Certified correlations of the spin-(½, 1, ½) Ising–Heisenberg branched chain with single-ion anisotropy and a field along z

Each cell n ∈ ℤ has spins aₙ, bₙ and cₙ of lengths ½, 1 and ½ (ħ = 1), and

H = Σₙ [aᶻₙcᶻₙ + cᶻₙaᶻₙ₊₁ + 2 aₙ·bₙ − 0.25 [(bᶻₙ)² + aᶻₙ + bᶻₙ + cᶻₙ]].

Bound the mean of O = (bᶻₙ)², averaged over n, in every ground state, and then other correlations.

Bounds, including those on probabilities, are rounded outwards (lower ones down, upper ones up). Widths and probabilities come from the printed bounds.

The spectrum of O runs from 0 to 1. A matrix-product state of bond dimension χ = 2 has energy at most U = −2.682103 per cell. A ground state of H is a trial state for H + tΣₙO, so if that operator's energy is at least L(t), then t⟨O⟩ ≥ L(t) − U.

For t = 0.25, that operator is the sum of the translates of

K = aᶻ₂cᶻ₂ + cᶻ₁aᶻ₂ + 2 a₂·b₂ − 0.25 aᶻ₂ − 0.25 bᶻ₂ − 0.125 cᶻ₁ − 0.125 cᶻ₂.

The cluster also holds a₃, which this operator leaves free but the sectors count. The lowest sectors of K begin at −2.125 for total Sᶻ = 0, −(3 + 4√3)/4 ≈ −2.4821 for 1 and −(3 + 4√3)/4 ≈ −2.4821 for 2. So ⟨O⟩ ≥ (−2.483 + 2.682103)/0.25 ≥ 0.796.

For t = −0.25, take

K = aᶻ₁cᶻ₁ + cᶻ₁aᶻ₂ + 2 a₁·b₁ − 0.5 (bᶻ₁)² + 0.25 aᶻ₁ − 0.5 aᶻ₂ − 0.25 bᶻ₁ − 0.25 cᶻ₁.

The lowest sectors of K begin at −2.601 for total Sᶻ = −½, −(4 + √57)/4 ≈ −2.8875 for ½ and −(4 + √57)/4 ≈ −2.8875 for 3/2. So ⟨O⟩ ≤ (−2.888 + 2.682103)/(−0.25) ≤ 0.824.

Averaged over translations, any state's density matrix on the consecutive sites c₁, a₂, b₂, c₂, a₃, b₃, c₃, a₄ (written c₁…a₄) has equal marginals on its first and last five spins. Minimizing the energy over all such matrices, at round values of t picked with hindsight from the optimization below, gives:

t | L(t) | ⟨O⟩
−0.01 | −2.6902210 | ≤ 0.81180
−0.005 | −2.6861615 | ≤ 0.81170
−0.002 | −2.68372675 | ≤ 0.81188
0.002 | −2.68048167 | ≥ 0.81066
0.005 | −2.6780488 | ≥ 0.81084
0.01 | −2.6739956 | ≥ 0.81074

With t optimized for each side (in places only coarsely), and shown rounded, the interval is as follows. Each row rests on separate certificates, which are not printed. Widths are fractions of the operator's spectral range.

best cluster tried of each length, by L(0) | L(0) | best t found (lower, upper) | ⟨O⟩ | width | time
each of a₁…a₂, c₁…a₃, a₁…c₂, a₁…a₃ and c₁…a₄ | −2.682105 | 0.0049, −0.0049 | 0.81085 to 0.81170 | 0.085% | 0.2 s, 0.3 s, 2 s, 4 s and 14 s

Without any U, c₁…a₄ allows 0 to 1; with U = −1.99999 (χ = 1), 0.354 to 1.

The same method bounds other means. The last two columns, from the density matrix that gives L(0) and from the trial state, are uncertified.

operator | spectral range | proved on c₁…a₄ | width | at L(0) | trial state
aᶻₙcᶻₙ | 0.5 | −0.15585 to −0.15542 | 0.086% | −0.15564 | −0.15564
aₙ·bₙ | 1.5 | −0.95928 to −0.95874 | 0.036% | −0.95901 | −0.95901
(bᶻₙ)² | 1 | 0.81085 to 0.81170 | 0.085% | 0.81127 | 0.81127
aᶻₙ | 1 | −0.31170 to −0.31085 | 0.085% | −0.31127 | −0.31127
bᶻₙ | 2 | 0.81085 to 0.81170 | 0.043% | 0.81127 | 0.81127
cᶻₙ | 1 | 0.49999 to 0.5 | 0.0010% | 0.50000 | 0.50000
aᶻₙbᶻₙ | 1 | −0.40585 to −0.40542 | 0.043% | −0.40564 | −0.40564
aˣₙbˣₙ + aʸₙbʸₙ | 1.414 | −0.55385 to −0.55289 | 0.068% | −0.55337 | −0.55337
bᶻₙcᶻₙ | 1 | 0.40542 to 0.40585 | 0.043% | 0.40564 | 0.40564

These averages over n have consequences. The spins aₙ and bₙ are entangled for at least some n, as −0.95874 < −0.5, the limit for separable states. The spin bₙ has z component 0 with mean probability 18.8 to 19.0%. The spins aₙ and bₙ are entangled for at least some n, as −0.55289 < −0.5.